A moment bootstrap for the extended Hubbard model on the triangular lattice at n = 3/4

Spin-½ electrons move on an infinite two-dimensional lattice. The bond vectors, in the lattice basis, are (1,0), (0,1), (1,1). Each site has six bonds.

  H = Σ_bonds [−t T_ij + V n_i n_j] + Σ_sites U d_i,

with T_ij = Σ_σ (c†_iσ c_jσ + h.c.), n_i = n_i↑ + n_i↓ and d_i = n_i↑ n_i↓. Here t = 1, V = 2 and U = 8. There are n = 3/4 electrons per site, and e is the ground-state energy per site. Which families of operators raise the lower bound on e most?

Bounds on e are rounded outwards (lower ones down, upper ones up). Gaps and percentages come from the rounded bounds.

For any operators O_a, the matrix ⟨O_a† O_b⟩ is positive semidefinite. The expectation values (moments) of a ground state averaged over the symmetries of H obey this. So the least energy of all symmetric moments that do, and that have the given density, is a lower bound, which a sum of squares certifies. Sites are named by position, so 10 is the site at (1,0). The equation of motion
  [c↑(11), H] = −[c↑(00) + c↑(01) + c↑(10) + c↑(12) + c↑(21) + c↑(22)] + 8 n↓(11) c↑(11) + 2 [n(00) + n(01) + n(10) + n(12) + n(21) + n(22)] c↑(11)
suggests which O to try.

Positive density matrices on single bonds, kept throughout, give e ≥ −2.0414. At that optimum the amplitudes g = ⟨c†_i↑ c_j↑⟩ around a site have Σg² = 6 × 0.3716² ≈ 0.829, above Pauli's limit ⟨n↑⟩(1 − ⟨n↑⟩) = 0.375 × 0.625 ≈ 0.234. Operators are taken from windows: those of radius 0 to 3, counted in bonds, around the site 00 hold 1, 7, 19 and 37 sites. Taking as O every c_i and c†_i in the largest window gives −0.1220. That optimum has Σg² = 6 × 0.178² ≈ 0.190. The site is empty, spin up, spin down or doubly occupied with probabilities 0.497, 0.128, 0.128 and 0.247, for which Cauchy–Schwarz allows 0.128(√0.497 + √0.247)² ≈ 0.185, so no state has these moments. Adding b_iσ = (2n_i,−σ − 1)c_iσ gives 0.0903. With windows of radius 0, 1, 2 and 3 this bound is −2.0414, −0.0861, 0.0283 and 0.0903.

Upper bounds come from trial states. Uncorrelated sites, filled at random so as to minimize just the on-site terms, have energy 3.375. A Hartree–Fock state in a tripled cell (local spins up to 0.24, hardly any net spin) gives e ≤ 2.0018. Separate strips holding 5/6 of the bonds, in matrix-product states of bond dimension 120, give e ≤ 1.9868. A gap is the distance from a lower bound to 1.9868, relative to the energy 3.375 − 1.9868 = 1.3882 gained over the uncorrelated sites.

Each round now tries every remaining family and keeps the best. One-site operators fill the window of radius 2, and the others that of radius 1, which has 12 bonds. Here a pair i, j is a bond; a triple i, j, k is any three connected sites; l is two bonds from i; ñ_i = n_i − 1; S is the spin. Adjoints and all spin components are included. The 4-site ρ is the density matrix of the sites 00 01 10 11. A ground state also has ⟨[H, O]⟩ = 0, which is tried for number-conserving O of low degree whose equation needs no new moments. Trials above a size limit were skipped. Each entry is the rise of the rounded lower bound, in percent of the distance 1.8965 from 0.0903 to the upper bound, and 0 stands for anything under 0.05.
family | new moments at first | round 1 | round 2 | round 3
{n_i, n_i², S_i, c†_i c_j} | 77 | 57.6 | 4.0 | 0.8
{c_i c_i, c_i c_j} | 30 | 7.0 | 0 | 0.2
ñ_i c_j | 78 | 64.2 | kept | kept
S_i c_j | 88 | 1.7 | 3.7 | 3.2
c†_i c_j c_j | 79 | 0.4 | 1.5 | 1.0
S_i S_j | 16 | 0 | 0 | 0
ñ_i ñ_j | 9 | 0 | 0 | 0
c†_i c_j c_k | 720 | 0 | 5.1 | kept
ñ_i ñ_j c_k | 466 | 12.6 | 0.5 | not tried
c†_i c_l | 24 | 0 | 0 | 0
S_i c_l | 107 | 0.1 | 0 | 0.4
4-site ρ | 261 | 55.4 | 2.8 | 0.8
⟨[H, O]⟩ = 0 | 0 | no equations | no equations | 0.5
Once ñ_i c_j is in, the gain from c†_i c_j c_k grows from 0% to 5.1%. Once ñ_i c_j is in, the gain from S_i c_j grows from 1.7% to 3.7%. Most of what {n_i, n_i², S_i, c†_i c_j} offered in round 1 is also supplied by ñ_i c_j. Most of what 4-site ρ offered in round 1 is also supplied by ñ_i c_j.

In the ladder each row adds to those above it. The last columns are some uncertified means at one optimum. Sums and limits use their unrounded values.
added | moments | largest matrix | seconds for this solve alone | lower bound | gap | d_i | T_ij | n_i n_j | S_i·S_j | Σg² | its Cauchy–Schwarz limit
bonds only | 10 | 4 | <0.1 | −2.0414 | 290% | 0.146 | 1.486 | 0.209 | −0.157 | 0.829 | 0.234
c_i | 24 | 37 | <0.1 | −0.1220 | 152% | 0.247 | 0.711 | 0.006 | −0.004 | 0.190 | 0.185
b_i | 52 | 74 | 0.1 | 0.0903 | 137% | 0.234 | 0.658 | 0.032 | −0.024 | 0.162 | 0.196
ñ_i c_j | 130 | 98 | 0.3 | 1.3077 | 49% | 0.067 | 0.636 | 0.446 | −0.176 | 0.152 | 0.208
c†_i c_j c_k | 881 | 224 | 15 | 1.4038 | 42% | 0.063 | 0.633 | 0.466 | −0.140 | 0.150 | 0.205
S_i c_j | 987 | 248 | 21 | 1.4649 | 38% | 0.067 | 0.628 | 0.469 | −0.082 | 0.148 | 0.208
A spin with six neighbours has Σ_j S_i·S_j ≥ −2. In the row 'bonds only', a site holds a spin with probability 0.458, which allows −0.916, yet the sum is −0.940. The later rows respect this to 0.01.

From the bound 1.4649 after round 3, leaving out ñ_i c_j costs 1.2400; c_i costs 0.4163; b_i costs 0.1701; c†_i c_j c_k costs 0.0875; S_i c_j costs 0.0611.

The gap 0.5219 of the best bound splits among the terms of H by the difference of their uncertified means:
term | coefficient per site | mean in the bound | in the best trial state | part of the gap
d_i | 8 | 0.0669 | 0.0515 | −0.123
T_ij | −3 | 0.6278 | 0.5046 | 0.370
n_i n_j | 6 | 0.4689 | 0.5148 | 0.275

Result: 1.4649 ≤ e ≤ 1.9868, a gap of 38%. The best mean-field energy found, 2.0018, is too high by 0.0150 to 0.5369.